Completing the square for a hindered plane rotor

(a) A plane rotor has H = −d²/dθ² + V with V = −2 cos θ − (1/4) cos 2θ, on 2π-periodic functions and in units of its rotational constant. E₀ is its lowest energy among states odd in θ. Bound E₀ from below by factorizing H, and from above by a trial state.
(b) As in (a), with V = −9 cos θ − (1/4) cos 2θ.

Bounds are rounded outwards (lower ones down, upper ones up). Gaps, and the percentages by which bounds miss, come from the rounded numbers as printed.

(a) Writing ψ = f(θ) sin θ turns H into −∇² + V on f, where ∇²f = f″ + 2f′ cot θ, with weight sin²θ, and V gains the constant 1. With c = cos θ ∈ [−1, 1] and the constant 1 included, V = −c²/2 − 2c + 5/4.

For real W(θ), integrating ‖f′ + Wf‖² by parts gives H = A†A + U, with A = d/dθ + W and U = V + div W − W², where div W = W′ + 2W cot θ. As A†A ≥ 0, E₀ ≥ inf U, and a number lies under U if the difference can be written with no negative term.

With W = a sin θ, U = (a² − 1/2)c² + (3a − 2)c + 5/4 − a², and inf U is largest near a = 0.667. For W = (2/3) sin θ,
  div W = 2c and W² = 4/9 − 4c²/9
  U = 29/36 − c²/18
  U − 3/4 = 1/18 − c²/18 = (1/18)(1 − c²) ≥ 0
so E₀ ≥ 3/4 = 0.75.

Upper bound. The mean energy of any trial state is at least E₀. Take f = 1 + 2c/3, so that f′ = −(2/3) sin θ. Averaging over the normalized measure, ⟨cⁿ⁺²⟩/⟨cⁿ⟩ = (n + 1)/(n + 4) and odd moments vanish, so ⟨c²⟩ = 1/4 and ⟨c⁴⟩ = 1/8. Then
  norm = ⟨4c²/9 + 4c/3 + 1⟩ = 1/9 + 1 = 10/9
  kinetic = ⟨−4c²/9 + 4/9⟩ = −1/9 + 4/9 = 1/3
  potential = ⟨−2c⁴/9 − 14c³/9 − 47c²/18 − c/3 + 5/4⟩ = −1/36 − 47/72 + 5/4 = 41/72
and E₀ ≤ (1/3 + 41/72)/(10/9) = 13/16 = 0.8125.

A more flexible state does better. Take f = 1 + 11c/16 + c²/4, so that f′ = (−c/2 − 11/16) sin θ. With ⟨c⁶⟩ = 5/64 as well,
  norm = ⟨c⁴/16 + 11c³/32 + 249c²/256 + 11c/8 + 1⟩ = 1/128 + 249/1024 + 1 = 1281/1024
  kinetic = ⟨−c⁴/4 − 11c³/16 − 57c²/256 + 11c/16 + 121/256⟩ = −1/32 − 57/1024 + 121/256 = 395/1024
  potential = ⟨−c⁶/32 − 19c⁵/64 − 561c⁴/512 − 141c³/64 − 2083c²/1024 − 9c/32 + 5/4⟩ = −5/2048 − 561/4096 − 2083/4096 + 5/4 = 1233/2048
and E₀ ≤ (395/1024 + 1233/2048)/(1281/1024) = 289/366 < 0.78962.

So 0.75000 ≤ E₀ ≤ 0.78962, a gap of 1.3% of the height above the bottom of the well (3.04). Numerically (uncertified) E₀ ≈ 0.788852. On the same scale the lower bound misses it by 1.3%, and the upper bounds 0.81250 and 0.78962 by 0.78% and 0.025%. In the numerical state, ⟨A†A⟩ makes up under 1% of E₀ − 3/4 and ⟨U − 3/4⟩ the rest.

(b) With c = cos θ ∈ [−1, 1] and the constant 1 included, V = −c²/2 − 9c + 5/4.

With W = a sin θ, U = (a² − 1/2)c² + (3a − 9)c + 5/4 − a², and inf U is largest near a = 1.79. For W = (7/4) sin θ,
  div W = 21c/4 and W² = 49/16 − 49c²/16
  U = 41c²/16 − 15c/4 − 29/16
  U + 51/16 = 41c²/16 − 15c/4 + 11/8 = (41/16)(c − 30/41)² + 1/328 ≥ 0
so E₀ ≥ −51/16 > −3.188.

With W = (bc + a) sin θ, U = b²c⁴ + 2abc³ + (a² − b² + 4b − 1/2)c² + (−2ab + 3a − 9)c − a² − b + 5/4, and inf U is largest near a = 2.08 and b = −0.328. For W = (25/12 − c/3) sin θ,
  div W = −4c²/3 + 25c/4 + 1/3 and W² = −c⁴/9 + 25c³/18 − 203c²/48 − 25c/18 + 625/144
  U = c⁴/9 − 25c³/18 + 115c²/48 − 49c/36 − 397/144
  U + 3469/1152 = (c − 9/20)²[(1 − c)(53/45 − c/9) + 8/225] + (6221/720000 − 73c/9000) ≥ 0
so E₀ ≥ −3469/1152 > −3.012.

Upper bound. Take f = 1 + 2c, so that f′ = −2 sin θ. Averaging over the normalized measure, ⟨cⁿ⁺²⟩/⟨cⁿ⟩ = (n + 1)/(n + 4) and odd moments vanish, so ⟨c²⟩ = 1/4 and ⟨c⁴⟩ = 1/8. Then
  norm = ⟨4c² + 4c + 1⟩ = 1 + 1 = 2
  kinetic = ⟨−4c² + 4⟩ = −1 + 4 = 3
  potential = ⟨−2c⁴ − 38c³ − 63c²/2 − 4c + 5/4⟩ = −1/4 − 63/8 + 5/4 = −55/8
and E₀ ≤ (3 − 55/8)/2 = −31/16 < −1.937.

A more flexible state does better. Take f = 1 + 5c/2 + 2c², so that f′ = (−4c − 5/2) sin θ. With ⟨c⁶⟩ = 5/64 as well,
  norm = ⟨4c⁴ + 10c³ + 41c²/4 + 5c + 1⟩ = 1/2 + 41/16 + 1 = 65/16
  kinetic = ⟨−16c⁴ − 20c³ + 39c²/4 + 20c + 25/4⟩ = −2 + 39/16 + 25/4 = 107/16
  potential = ⟨−2c⁶ − 41c⁵ − 721c⁴/8 − 329c³/4 − 523c²/16 − 11c/4 + 5/4⟩ = −5/32 − 721/64 − 523/64 + 5/4 = −587/32
and E₀ ≤ (107/16 − 587/32)/(65/16) = −373/130 < −2.869.

So −3.012 ≤ E₀ ≤ −2.869, a gap of 2.3% of the height above the bottom of the well (6.29). Numerically (uncertified) E₀ ≈ −2.9641. On the same scale the lower bounds −3.188 and −3.012 miss it by 3.6% and 0.76%, and the upper bounds −1.937 and −2.869 by 16% and 1.5%. In the numerical state, and for the last W, ⟨A†A⟩ makes up 5% of E₀ + 3469/1152 and ⟨U + 3469/1152⟩ the other 95%.